A characteristic polynomial for hard-core bosons on a wheel with five spokes

The bonds ⟨ij⟩ are 1–2, 1–5, 1–6, 2–3, 2–6, 3–4, 3–6, 4–5, 4–6, 5–6. N bosons, at most one to a site, have H = Σ [V nᵢnⱼ − t(bᵢ†bⱼ + bⱼ†bᵢ)]. Enclose the lowest eigenvalue E₀ for
  (a) N = 4; t = 1; V = −4
  (b) N = 4; t = 1; V = −2 on 1–2, 1–5, 2–3, 3–4, 4–5 and 6 elsewhere
  (c) N = 4; t = 2; V = −1 on 1–2, 1–5, 2–3, 3–4, 4–5 and 6 elsewhere
  (d) N = 4; t = 3; V = 1

Bounds are rounded outwards (lower ones down, upper ones up). Percentages come from the rounded numbers as printed.

(a) No off-diagonal element is positive, so by Perron–Frobenius some ground state is nonnegative and has every symmetry. Up to the site permutations (1 2 3 4 5) and (1 2)(3 5), the amplitudes (with their weights) are ψ₁ on 111100 (5), ψ₂ on 111001 (5), ψ₃ on 110101 (5). The weight w counts the configurations that share an amplitude. H is symmetric for the squared norm Σ wψ², and ⟨H⟩ = Σ wψ(Hψ)/Σ wψ². On the amplitudes, H acts as
  (Hψ)₁ = −14ψ₁ − 2ψ₂ − 2ψ₃
  (Hψ)₂ = −2ψ₁ − 20ψ₂ − 2ψ₃
  (Hψ)₃ = −2ψ₁ − 2ψ₂ − 18ψ₃
The sums of the principal minors, size by size, are −14 − 20 − 18 = −52; 276 + 248 + 356 = 880; −4848. So q(x) = det(x − H) = x³ + 52x² + 880x + 4848.

Expand about a whole number just below the spectrum: q(−23 + u) = u³ − 17u² + 75u − 51. The roots u are real because H is Hermitian, and positive because the signs alternate. With cₖ the coefficient of uᵏ, Σ 1/u = −c₁/c₀ and Σ 1/u² = (c₁² − 2c₀c₂)/c₀², and each sum exceeds the term of the lowest root. Σ 1/u = 25/17 gives E₀ ≥ −22.3200 (Newton's step), and Σ 1/u² = (75² − 2·51·17)/51² gives E₀ ≥ −23 + 51/√3891 ≥ −22.1825. The quotient of the sums is a weighted mean of the roots, so E₀ ≤ −23 + 75·51/3891 ≤ −22.0169. The trial state ψ = (4, 10, 7) has Hψ = (−90, −222, −154) and ⟨H⟩ = (−1800 − 11100 − 5390)/(80 + 500 + 245) = −3658/165 ≤ −22.1696.

Hence −22.1825 ≤ E₀ ≤ −22.1696, a gap of 0.59% of the trial energy's depth below the best unsymmetrized configuration (at −20). Numerically (uncertified) E₀ ≈ −22.1723, so the lower bound has 79% of the slack.

(b) Now
  (Hψ)₁ = −8ψ₁ − 2ψ₂ − 2ψ₃
  (Hψ)₂ = −2ψ₁ + 14ψ₂ − 2ψ₃
  (Hψ)₃ = −2ψ₁ − 2ψ₂ + 14ψ₃
The minors add to −8 + 14 + 14 = 20; −116 − 116 + 192 = −40; −1664. So q(x) = x³ − 20x² − 40x + 1664 = (x − 16)(x² − 4x − 104). The lowest root is E₀ = 2 − 6√3 ≈ −8.3923.

(c) Now
  (Hψ)₁ = −7ψ₁ − 4ψ₂ − 4ψ₃
  (Hψ)₂ = −4ψ₁ + 16ψ₂ − 4ψ₃
  (Hψ)₃ = −4ψ₁ − 4ψ₂ + 13ψ₃
The minors add to −7 + 16 + 13 = 22; −128 − 107 + 192 = −43; −1936. So q(x) = x³ − 22x² − 43x + 1936.

Now q(−9 + u) = u³ − 49u² + 596u − 188. The roots u are real because H is Hermitian, and positive because the signs alternate. With cₖ the coefficient of uᵏ, Σ 1/u = −c₁/c₀ and Σ 1/u² = (c₁² − 2c₀c₂)/c₀², and each sum exceeds the term of the lowest root. Σ 1/u = 149/47 gives E₀ ≥ −8.6846, and Σ 1/u² = (596² − 2·188·49)/188² gives E₀ ≥ −9 + 188/√336792 ≥ −8.6761. Their quotient gives E₀ ≤ −9 + 596·188/336792 ≤ −8.6673. The trial state ψ = (5, 1, 1) has Hψ = (−43, −8, −11) and ⟨H⟩ = (−1075 − 40 − 55)/(125 + 5 + 5) = −26/3 ≤ −8.6666.

Hence −8.6761 ≤ E₀ ≤ −8.6673, a gap of 0.16% of the upper bound's depth below the best unsymmetrized configuration (at −3). Numerically E₀ ≈ −8.67599, so the upper bound has 99% of the slack.

(d) Now
  (Hψ)₁ = −3ψ₁ − 6ψ₂ − 6ψ₃
  (Hψ)₂ = −6ψ₁ + 5ψ₂ − 6ψ₃
  (Hψ)₃ = −6ψ₁ − 6ψ₂ − 2ψ₃
The minors add to −3 + 5 − 2 = 0; −51 − 30 − 46 = −127; −402. So q(x) = x³ − 127x + 402.

Now q(−13 + u) = u³ − 39u² + 380u − 144. Σ 1/u = 95/36 gives E₀ ≥ −12.6211, and Σ 1/u² = (380² − 2·144·39)/144² gives E₀ ≥ −13 + 144/√133168 ≥ −12.6054. Their quotient gives E₀ ≤ −13 + 380·144/133168 ≤ −12.5890. The trial state ψ = (3, 2, 3) has Hψ = (−39, −26, −36) and ⟨H⟩ = (−585 − 260 − 540)/(45 + 20 + 45) = −277/22 ≤ −12.5909.

Hence −12.6054 ≤ E₀ ≤ −12.5909, a gap of 0.093% of the trial energy's depth below the best unsymmetrized configuration (at 3). Numerically E₀ ≈ −12.6052, so the upper bound has 99% of the slack.